Casimir bounds for a Heisenberg magnet on a graph of nine sites and nine bonds

Site i has spin sᵢ and spin vector Sᵢ (ħ = 1). Enclose the lowest eigenvalue E₀ of
  (a) H = S₁·S₂ + S₂·S₃ + S₃·S₄ + S₃·S₅ + S₄·S₆ + S₅·S₆ + 2S₆·S₇ + S₇·S₈ + 2S₈·S₉, with all spins 1
  (b) H = 2S₁·S₂ + 2S₂·S₃ + S₃·S₄ + S₃·S₅ + S₄·S₆ + S₅·S₆ + S₆·S₇ + S₇·S₈ + S₈·S₉, with spin 1/2 on sites 1, 4, 5, 6, 8 and 9; 1 on sites 2, 3 and 7
  (c) H = 3S₁·S₂ + 2S₂·S₃ + 5S₃·S₄ + 5S₃·S₅ + 3S₄·S₆ + 3S₅·S₆ + 3S₆·S₇ + 5S₇·S₈ + 2S₈·S₉, with all spins 1
  (d) H = 3S₁·S₂ + 2S₂·S₃ + 2S₃·S₄ + 2S₃·S₅ + S₄·S₆ + S₅·S₆ + 2S₆·S₇ + 3S₇·S₈ + S₈·S₉, with all spins 1

Bounds are rounded outwards (lower ones down, upper ones up). Percentages come from the rounded numbers as printed.

(a) Giving each term its own lowest eigenvalue, E₀ ≥ −22. Larger blocks can do better, and the addition of angular momenta solves some of them.

If the spins of two groups of sites add up to p ≥ q, the scalar product of their spin vectors is at least −q(p + 1). Allowing stars (a site with some of its neighbours), write H as the sum of the left sides in
  S₁·S₂ ≥ −1·2 = −2
  2S₈·S₉ ≥ −2·1·2 = −4
  S₃·(S₂ + S₄ + S₅) ≥ −1·4 = −4
  S₆·(S₄ + S₅ + S₇) ≥ −4
  S₇·(S₆ + S₈) ≥ −1·3 = −3
The shared terms add up: 1 + 1 = 2 for S₆·S₇. So E₀ ≥ −17. Allowing bipartite blocks (two groups with every bond between them) gains nothing.

For an upper bound, take the state with
  S₄ + S₅ + S₇ (spin 3) and S₃ + S₆ (spin 2) coupled to spin 1 up, with scalar product −8 and ⟨S₃ᶻ⟩ = ⟨S₆ᶻ⟩ = −1/2, ⟨S₄ᶻ⟩ = ⟨S₅ᶻ⟩ = ⟨S₇ᶻ⟩ = 2/3
  the singlets S₁·S₂ = S₈·S₉ = −2
In a group of sites at its largest spin p, Sᵢ acts as sᵢ/p times the group's spin, and an inner bond gives sᵢsⱼ. The moments follow from a rule: if spins p and q are coupled to total spin S with Sᶻ = S, the first has the mean z component [S(S+1) + p(p+1) − q(q+1)]/(2S + 2). A bond between separate factors of the state gives ⟨Sᵢᶻ⟩⟨Sⱼᶻ⟩. This gives ⟨H⟩ = −2 − 4/3 − 4/3 − 4/3 − 4/3 + 2·(−4/3) + 2·(−2) = −14.

Hence −17 ≤ E₀ ≤ −14, a gap of 21% of the trial energy's depth below the spectrum's mean (at 0). Numerically (uncertified) E₀ ≈ −15.4557, so the lower bound has 51% of the slack.

(b) Term by term, E₀ ≥ −49/4.

Allowing stars, write H as the sum of the left sides in
  S₁·S₂ ≥ −(1/2)·2 = −1
  S₂·(S₁ + S₃) ≥ −1·(5/2) = −5/2
  S₃·(S₂ + S₄ + S₅) ≥ −3
  S₆·(S₄ + S₅ + S₇) ≥ −(1/2)·3 = −3/2
  S₈·(S₇ + S₉) ≥ −(1/2)·(5/2) = −5/4
Here 1 + 1 = 2 for S₁·S₂, S₂·S₃. So E₀ ≥ −37/4 = −9.25. Allowing bipartite blocks gains nothing.

For an upper bound, take the state with
  S₁ + S₃ (spin 3/2) and S₂ + S₄ + S₅ (spin 2) coupled to spin 1/2 up, with scalar product −9/2 and ⟨S₁ᶻ⟩ = −1/6, ⟨S₂ᶻ⟩ = 1/2, ⟨S₃ᶻ⟩ = −1/3, ⟨S₄ᶻ⟩ = ⟨S₅ᶻ⟩ = 1/4
  S₇ + S₉ (spin 3/2) and S₆ + S₈ (spin 1) coupled to spin 1/2 up, with scalar product −5/2 and ⟨S₆ᶻ⟩ = ⟨S₈ᶻ⟩ = −1/6, ⟨S₇ᶻ⟩ = 5/9, ⟨S₉ᶻ⟩ = 5/18
This gives ⟨H⟩ = 2·(−3/4) + 2·(−3/2) − 3/4 − 3/4 + (1/4)·(−1/6) + (1/4)·(−1/6) − 5/6 − 5/6 − 5/12 = −49/6 ≤ −8.1666.

Hence −9.25 ≤ E₀ ≤ −8.1666, a gap of 13% of the trial energy's depth below the spectrum's mean (at 0). Numerically E₀ ≈ −8.8919, so the upper bound has 67% of the slack.

(c) Term by term, E₀ ≥ −62.

Allowing stars, write H as the sum of the left sides in
  3S₁·S₂ ≥ −3·1·2 = −6
  3S₇·S₈ ≥ −6
  3S₃·(S₄ + S₅) ≥ −3·1·3 = −9
  2S₃·(S₂ + S₄ + S₅) ≥ −2·1·4 = −8
  3S₆·(S₄ + S₅ + S₇) ≥ −3·1·4 = −12
  2S₈·(S₇ + S₉) ≥ −2·1·3 = −6
Here 3 + 2 = 5 for S₇·S₈, S₃·S₄, S₃·S₅. So E₀ ≥ −47. Allowing bipartite blocks gains nothing.

For an upper bound, take the state with
  S₄ + S₅ (spin 2) and S₃ + S₆ (spin 2) coupled to spin 0, with scalar product −6
  S₈ and S₇ + S₉ (spin 2) coupled to spin 1 up, with scalar product −3 and ⟨S₇ᶻ⟩ = ⟨S₉ᶻ⟩ = 3/4, ⟨S₈ᶻ⟩ = −1/2
  the singlet S₁·S₂ = −2
This gives ⟨H⟩ = 3·(−2) + 5·(−3/2) + 5·(−3/2) + 3·(−3/2) + 3·(−3/2) + 5·(−3/2) + 2·(−3/2) = −81/2 = −40.5.

Hence −47 ≤ E₀ ≤ −40.5, a gap of 16% of the trial energy's depth below the spectrum's mean (at 0). Numerically E₀ ≈ −43.4093, so the lower bound has 55% of the slack.

(d) Term by term, E₀ ≥ −34.

Allowing stars, write H as the sum of the left sides in
  3S₁·S₂ ≥ −6
  S₇·S₈ ≥ −2
  2S₃·(S₂ + S₄ + S₅) ≥ −8
  S₆·(S₄ + S₅ + S₇) ≥ −1·4 = −4
  S₇·(S₆ + S₈) ≥ −1·3 = −3
  S₈·(S₇ + S₉) ≥ −3
Here 1 + 1 + 1 = 3 for S₇·S₈; 1 + 1 = 2 for S₆·S₇. So E₀ ≥ −26. Allowing bipartite blocks gains nothing.

For an upper bound, take the state with
  S₄ + S₅ (spin 2) and S₃ coupled to spin 1 up, with scalar product −3 and ⟨S₃ᶻ⟩ = −1/2, ⟨S₄ᶻ⟩ = ⟨S₅ᶻ⟩ = 3/4
  S₇ and S₆ + S₈ (spin 2) coupled to spin 1 down, with scalar product −3 and ⟨S₆ᶻ⟩ = ⟨S₈ᶻ⟩ = −3/4, ⟨S₇ᶻ⟩ = 1/2
  the singlet S₁·S₂ = −2
  S₉ᶻ = 1
This gives ⟨H⟩ = 3·(−2) + 2·(−3/2) + 2·(−3/2) + (3/4)·(−3/4) + (3/4)·(−3/4) + 2·(−3/2) + 3·(−3/2) − 3/4 = −171/8 = −21.375.

Hence −26 ≤ E₀ ≤ −21.375, a gap of 22% of the trial energy's depth below the spectrum's mean (at 0). Numerically E₀ ≈ −23.9486, so the upper bound has 56% of the slack.